Consistent marginals for the spin-1 XXZ chain with rhombic anisotropy

Each site n ∈ ℤ has a spin Sₙ of length 1 (ħ = 1), and

H = Σₙ [SˣₙSˣₙ₊₁ + SʸₙSʸₙ₊₁ − 0.5 SᶻₙSᶻₙ₊₁ − 0.1 [(Sˣₙ)² − (Sʸₙ)²]].

Bound the ground-state energy per site, e, by requiring a cluster's density matrix to look translation invariant.

Gaps and percentages come from the printed, rounded numbers, unless stated otherwise.

On S₁…S₅, sharing each term equally among its copies gives

K = (1/4) (Sˣ₁Sˣ₂ + Sʸ₁Sʸ₂ + Sˣ₂Sˣ₃ + Sʸ₂Sʸ₃ + Sˣ₃Sˣ₄ + Sʸ₃Sʸ₄ + Sˣ₄Sˣ₅ + Sʸ₄Sʸ₅) − (1/8) (Sᶻ₁Sᶻ₂ + Sᶻ₂Sᶻ₃ + Sᶻ₃Sᶻ₄ + Sᶻ₄Sᶻ₅) − (1/50) [(Sˣ₁)² − (Sʸ₁)² + (Sˣ₂)² − (Sʸ₂)² + (Sˣ₃)² − (Sʸ₃)² + (Sˣ₄)² − (Sʸ₄)² + (Sˣ₅)² − (Sʸ₅)²],

whose translates add up to H. The sectors of K begin at −1.085 for even parity of the number of steps down from all spins up and −1.089873 for odd. So e ≥ −1.08988 (bounds are verified and rounded outwards). Averaged over translations, the true state has the same reduced density matrix (marginal) on S₁…S₄ and S₂…S₅, and minimizing ⟨K⟩ under that condition raises the bound to −1.08388. To see what matters, each row below requires one more operator to have the same mean on all its copies in the cluster. Each was picked for its gain and simplicity, from up to 13 tried at that step.

operator | copies' means in the previous optimal density matrix | e ≥ | part of the full gain so far | lost if only this row is dropped (from unrounded values)
(Sˣₙ)²(Sˣₙ₊₁)² | 0.897, 0.874, 0.874, 0.897 | −1.08683 | 51% | 0.2%
SˣₙSˣₙ₊₁ + SʸₙSʸₙ₊₁ | −1.153, −1.091, −1.091, −1.153 | −1.08421 | 95% | 22%
(Sˣₙ)² | 0.932, 0.928, 0.930, 0.928, 0.932 | −1.08399 | 98% | 4%

The multipliers of these conditions add terms that cancel between translates. Rounded, they give the certificate

K′ = 0.2 (Sˣ₁Sˣ₂ + Sʸ₁Sʸ₂) + 0.3 (Sˣ₂Sˣ₃ + Sʸ₂Sʸ₃) + 0.3 (Sˣ₃Sˣ₄ + Sʸ₃Sʸ₄) + 0.2 (Sˣ₄Sˣ₅ + Sʸ₄Sʸ₅) − 0.12 Sᶻ₁Sᶻ₂ − 0.13 Sᶻ₂Sᶻ₃ − 0.13 Sᶻ₃Sᶻ₄ − 0.12 Sᶻ₄Sᶻ₅ − 0.02 [(Sˣ₁)² − (Sʸ₁)²] − 0.02 [(Sˣ₂)² − (Sʸ₂)²] − 0.02 [(Sˣ₃)² − (Sʸ₃)²] − 0.02 [(Sˣ₄)² − (Sʸ₄)²] − 0.02 [(Sˣ₅)² − (Sʸ₅)²] + 0.02 (Sˣ₁)²(Sˣ₂)² − 0.02 (Sˣ₂)²(Sˣ₃)² − 0.02 (Sˣ₃)²(Sˣ₄)² + 0.02 (Sˣ₄)²(Sˣ₅)² + 0.08 (Sˣ₁)² − 0.04 (Sˣ₂)² − 0.08 (Sˣ₃)² − 0.04 (Sˣ₄)² + 0.08 (Sˣ₅)².

The sectors of K′ begin at −1.080 for even parity and −1.08419 for odd. So e ≥ −1.08419. The last row's −1.08399 uses the multipliers before rounding, and the full −1.08388 uses all the conditions, in separate certificates.

Matrix-product states of bond dimension χ give e ≤ −1.0760 (χ = 2) and −1.0769 (χ = 4 to 32). The best product state found has −1.0506, so the correlation energy is about 0.0263. The table's three lower bounds impose no condition, equal means for the terms of H, and equal marginals. The gap from the third to −1.0769 is given relative to the correlation energy.

cluster | states | no condition | terms of H | marginals | gap | time
S₁S₂ | 9 | −1.193 | −1.193 | −1.193 | 441% | 0.4 s
S₁S₂S₃ | 27 | −1.117 | −1.117 | −1.115 | 145% | 0.02 s
S₁…S₄ | 81 | −1.098 | −1.093 | −1.093 | 61% | 0.07 s
S₁…S₅ | 243 | −1.08988 | −1.0849 | −1.08388 | 27% | 2 s

Hence −1.08388 ≤ e ≤ −1.0769. The lower bound comes from the marginals on S₁…S₅, by a separate certificate that is not printed. On S₁…S₅, operators outside H close 13% of the gap left at −1.0849.

uncertified mean | optimum on 5 spins | trial state
SˣₙSˣₙ₊₁ + SʸₙSʸₙ₊₁ | −1.111 | −1.084
SᶻₙSᶻₙ₊₁ | −0.120 | −0.097
(Sˣₙ)² − (Sʸₙ)² | 0.331 | 0.414
(Sˣₙ)²(Sˣₙ₊₁)² | 0.889 | 0.946
(Sˣₙ)² | 0.930 | 0.966

The optimum has entropy under 0.01 bits on S₁…S₅ but 1.28 on S₁…S₄, a drop that no translation-invariant state can have.

With coefficient g on O = (Sˣₙ)² − (Sʸₙ)², equal marginals within S₁…S₄ and freshly optimized trial states with χ ≤ 16 give:

g | e ≥ | e ≤ | product state | gap | ⟨O⟩ at the optimum | in the trial state
−0.05 | −1.082 | −1.057 | −1.025 | 78% | 0.156 | 0.368
−0.1 | −1.093 | −1.0769 | −1.0506 | 61% | 0.276 | 0.414
−0.15 | −1.109 | −1.098 | −1.076 | 50% | 0.358 | 0.442
−0.2 | −1.1278 | −1.1210 | −1.1025 | 37% | 0.411 | 0.463
−0.3 | −1.1724 | −1.1690 | −1.1556 | 25% | 0.473 | 0.495